The magnetization curve of a spin-½ Heisenberg strip with three sites, two squares and four pentagons per cell

Each cell n ∈ ℤ has spins aₙ, bₙ and cₙ of length ½ (ħ = 1), and

H = H₀ − h Sᶻ_total, with H₀ = Σₙ [aₙ·cₙ + 2 (aₙ·aₙ₊₁ + bₙ·bₙ₊₁ + bₙ·cₙ₊₁) + aₙ·bₙ₊₁ + cₙ·aₙ₊₂].

Bound M, the ground state's Sᶻ per cell, for h ≥ 0.

Bounds on energies, M and h are rounded outwards (lower ones down, upper ones up). Widths come from the printed bounds.

Let e(h) be the ground-state energy per cell. At h = 4, the translates of

K = a₂·c₂ + 2 a₂·a₃ + a₂·b₃ + 0.6 b₁·b₂ + 1.4 b₂·b₃ + 2 b₁·c₂ + c₁·a₃ − 2 aᶻ₂ − 2 aᶻ₃ − 1.6 bᶻ₁ − 1.4 bᶻ₂ − bᶻ₃ − 1.2 cᶻ₁ − 2.8 cᶻ₂

add up to H. The lowest sectors of K begin at −3.902 for total Sᶻ = −½ (35 states), −5.162 for ½ (35), −5.17605 for 3/2 (21) and −4.907 for 5/2 (7). So e(4) ≥ −5.177.

Below, L ≤ e comes in the same way from clusters of up to ten spins, with the best added operator that cancels between translates. These are separate certificates, which are not printed, and L(4) = −4.719 improves on the bound from K. A matrix-product state with ⟨H₀⟩ ≤ ε and magnetization m (both rounded safely) gives e ≤ U = ε − hm, rounded up. Reversing all spins shows that M ≥ 0 for h > 0. A ground state at h is a trial state at h′, so (h′ − h)M ≤ U(h) − L(h′), and the best h′ on each side gives the last column. A cluster certificate proves M = 1.5 for h > 6.047.

h | ε | m | U | L | proved M
0 | −2.8527 | 0 | −2.8527 | −3.006 | within ±0.23
0.5 | −2.8384 | 0.0571 | −2.8669 | −3.023 | 0 to 0.33
1 | −2.7741 | 0.1382 | −2.9123 | −3.076 | 0 to 0.50
1.5 | −2.5621 | 0.3072 | −3.0229 | −3.192 | 0.01 to 0.63
2 | −2.2311 | 0.5 | −3.2311 | −3.405 | 0.15 to 0.73
2.5 | −2.2311 | 0.5 | −3.4811 | −3.658 | 0.28 to 0.83
3 | −1.7112 | 0.6869 | −3.7719 | −3.959 | 0.38 to 0.93
3.5 | −1.4176 | 0.7773 | −4.1381 | −4.314 | 0.48 to 1.00
4 | −1.075 | 0.8686 | −4.5494 | −4.719 | 0.59 to 1.08
4.5 | −0.6448 | 0.9697 | −5.0084 | −5.163 | 0.69 to 1.16
5 | −0.0839 | 1.0876 | −5.5219 | −5.625 | 0.80 to 1.25
5.5 | 0.6471 | 1.2267 | −6.0997 | −6.16 | 0.94 to 1.33
6 | 1.7932 | 1.4242 | −6.752 | −6.764 | 1.18 to 1.496
6.5 | 2.25 | 1.5 | −7.5 | −7.5 | 1.5

The trial states stay at m ≈ 1/2 (1/3 of saturation) from h = 2 to 2.5, but with U − L up to 0.1769 there, M is held only loosely. The trial state at h = 2 has, averaged over n, ⟨aᶻₙ⟩ = 0.068, ⟨bᶻₙ⟩ = 0.082, ⟨cᶻₙ⟩ = 0.350, ⟨aₙ·cₙ⟩ = −0.119, ⟨aₙ·aₙ₊₁⟩ = −0.373, ⟨aₙ·bₙ₊₁⟩ = −0.100, ⟨bₙ·bₙ₊₁⟩ = −0.341, ⟨bₙ·cₙ₊₁⟩ = −0.218 and ⟨cₙ·aₙ₊₂⟩ = −0.149.

At h = 2.5, the rows 1.5 and 4 give (−3.192 + 3.4811)/1 ≤ M ≤ (−3.4811 + 4.719)/1.5. That interval depends on the cluster (a run of sites in the order a₁, b₁, c₁, a₂, …) as follows.

best of up to three clusters of each length, by the sum of both L | L(1.5) | L(4) | M(2.5) | width, as a part of saturation | time
a₁…a₃ | −3.763 | −5.05 | 0 to 1.05 | 70% | 0.2 s
a₁…b₃ | −3.592 | −4.838 | 0 to 0.91 | 61% | 0.5 s
a₁…c₃ | −3.336 | −4.82 | 0.14 to 0.90 | 51% | 1 s
first table (up to 10 spins) | −3.192 | −4.719 | 0.28 to 0.83 | 37% | 10 s

The rounded table can't prove an exactly flat plateau, but it limits how wide one can be. A state of magnetization M has ⟨H₀⟩ ≥ L + hM for every row of the first table. To be a ground state it must lie at or below every trial energy, which is possible only between the fields listed here for chosen values of M.

M | ⟨H₀⟩ ≥ | lowest h | highest h
0 | −3.006 | 0 | (−2.5621 + 3.006)/0.3072 ≤ 1.45
1/2 | −2.405 | (−2.405 + 2.7741)/(0.5 − 0.1382) ≥ 1.02 | (−1.4176 + 2.405)/(0.7773 − 0.5) ≤ 3.57
1 | −0.625 | (−0.625 + 1.4176)/(1 − 0.7773) ≥ 3.55 | (0.6471 + 0.625)/(1.2267 − 1) ≤ 5.62